Temple and Schur bounds for Fe₄ as a sulfide-bridged chain

Sites 1, 4 are Fe²⁺ (s = 2); sites 2, 3 are Fe³⁺ (s = 5/2). H = Σ J Sᵢ·Sⱼ over 3 bonds (model values, cm⁻¹):
J = 350 on 2–3
J = 280 on 1–2
J = 250 on 3–4
Bound E(S), the lowest energy of total spin S, and find the ground state's spin.

Bounds are rounded outwards (lower ones down, upper ones up), and the squared elements w and the terms of Schur's sum are rounded up. Errors and differences come from the printed numbers.

With S(…) summing spins, H is H₀ = 350 S(1,3)·S₂ plus V = −70 S₁·S₂ + 250 S₃·S₄. If S(1,3) and S(1,2,3) have spins a and b, H₀ has Kambe's levels ε = −175 a(a+1) + 175 b(b+1) − 1531.25. Piece by piece,
  −70 S₁·S₂ ≥ −70×2×(5/2) = −350
  250 S₃·S₄ ≥ −250×2×(5/2 + 1) = −1750
So V ≥ −350 − 1750 = −2100.

By Weyl, a sector's nth level is at least its nth ε − 2100; ρ is this bound for n = 2. Its first Kambe state has ⟨H⟩ = η ≥ E, where each bond of V adds J × projection factors × the dot product of the groups it joins. V's squared elements w to other states follow from 6j symbols, and only nonzero ones are listed. Temple gives E ≥ η − Σw/(ρ − η) if η < ρ. The Schur complement gives E ≥ L if L < ρ and Σ w/(ε − 2100 − L) ≤ η − L.

S = 0, 5 multiplets: (a, b) = (9/2, 2) at ε = −4812.5, (7/2, 2) at −3237.5, (5/2, 2) at −2012.5, (3/2, 2) at −1137.5, …
  η = −4812.5 − 70×(4/9)×(−55/4) + 250×(55/54)×(−6) = −5912.5, and ρ = −5337.5.
  To (7/2, 2) at −3237.5: w = (−70 + 250)²×125/81 = 50000
  Temple: E ≥ −5912.5 − 50000/575 ≥ −5999.5.
  Schur: L = −5989.3 works, as 50000/651.8 ≤ 76.72 ≤ 76.8.

S = 1, 13 multiplets: (a, b) = (9/2, 2) at ε = −4812.5, (7/2, 1) at −3937.5, (9/2, 3) at −3762.5, (7/2, 2) at −3237.5, …
  η = −4812.5 − 70×(4/9)×(−55/4) + 250×(55/54)×(−5), between −5657.88 and −5657.87, and ρ = −6037.5.
  To (7/2, 1) at −3937.5: w = 250²×5/4 = 78125
  To (9/2, 3) at −3762.5: w = 250²×1375/1458 < 58943
  To (7/2, 2) at −3237.5: w = (−6×70 + 5×250)²×125/2916 < 29532
  To (7/2, 3) at −2187.5: w = 250²×10/729 < 857.4
  Temple fails, as η ≥ ρ.
  Schur: L = −6238 works, as 78125/200.5 + 58943/375.5 + 29532/900.5 + 857.4/1950.5 ≤ 389.66 + 156.98 + 32.8 + 0.44 = 579.88 ≤ 580.12.

S = 2, 18 multiplets: (a, b) = (9/2, 2) at ε = −4812.5, (7/2, 1) at −3937.5, (9/2, 3) at −3762.5, (7/2, 2) at −3237.5, …
  η = −4812.5 − 70×(4/9)×(−55/4) + 250×(55/54)×(−3) = −92675/18, between −5148.62 and −5148.61, and ρ = −6037.5.
  To (7/2, 1) at −3937.5: w = 250²×35/12 < 182292
  To (9/2, 3) at −3762.5: w = 250²×1375/567 < 151566
  To (7/2, 2) at −3237.5: w = (−2×70 + 250)²×125/324 < 4669
  To (7/2, 3) at −2187.5: w = 250²×20/567 < 2205
  Temple fails, as η ≥ ρ.
  Schur: L = −6277.9 works, as 182292/240.4 + 151566/415.4 + 4669/940.4 + 2205/1990.4 ≤ 758.29 + 364.87 + 4.97 + 1.11 = 1129.24 ≤ 1129.28.

S = 3, 20 multiplets: (a, b) = (9/2, 2) at ε = −4812.5, (7/2, 1) at −3937.5, (9/2, 3) at −3762.5, (7/2, 2) at −3237.5, …
  η = −4812.5 − 70×(4/9)×(−55/4) + 0 = −78925/18, between −4384.73 and −4384.72, and ρ = −6037.5.
  To (7/2, 1) at −3937.5: w = 250²×10/3 < 208334
  To (9/2, 3) at −3762.5: w = 250²×1375/378 < 227348
  To (7/2, 2) at −3237.5: w = 70²×125/81 < 7562
  To (7/2, 3) at −2187.5: w = 250²×10/189 < 3307
  Temple fails, as η ≥ ρ.
  Schur: L = −6214.9 works, as 208334/177.4 + 227348/352.4 + 7562/877.4 + 3307/1927.4 ≤ 1174.38 + 645.15 + 8.62 + 1.72 = 1829.87 ≤ 1830.17.

Diagonalization certifies −5937.913 ≤ E(0) ≤ −5937.912. Errors from that upper end, relative to η − E ≈ −5912.5 + 5937.912 = 25.412, with Schur and Ritz keeping the lowest Kambe states exactly:
  Weyl: ≥ −6912.5 (3835%)
  Temple: ≥ −5999.5 (242%)
  1 state: ≥ −5989.3 (202%), ≤ −5912.5 (100%)
  2 states: ≥ −5938.47 (2.2%), ≤ −5937.34 (2.3%)
  3 states: ≥ −5937.921 (0.035%), ≤ −5937.903 (0.035%)
Second-order perturbation theory, −5912.5 − 50000/1575 ≈ −5944.2, is too low by 25% of η − E.

For other spins Weyl gives E(4) ≥ −6912.5 from (9/2, 2), E(5) ≥ −5862.5 from (9/2, 3), E(6) ≥ −4462.5 from (9/2, 4), and no less for the rest. Schur improves that to E(4) ≥ −5948.8. That leaves S = 0, 1, 2, 3 and 4 open. With every sector diagonalized, E(0) ≤ −5937.912 and any other spin has E ≥ −5786.64, so 0 is lowest, by at least 151.272 cm⁻¹.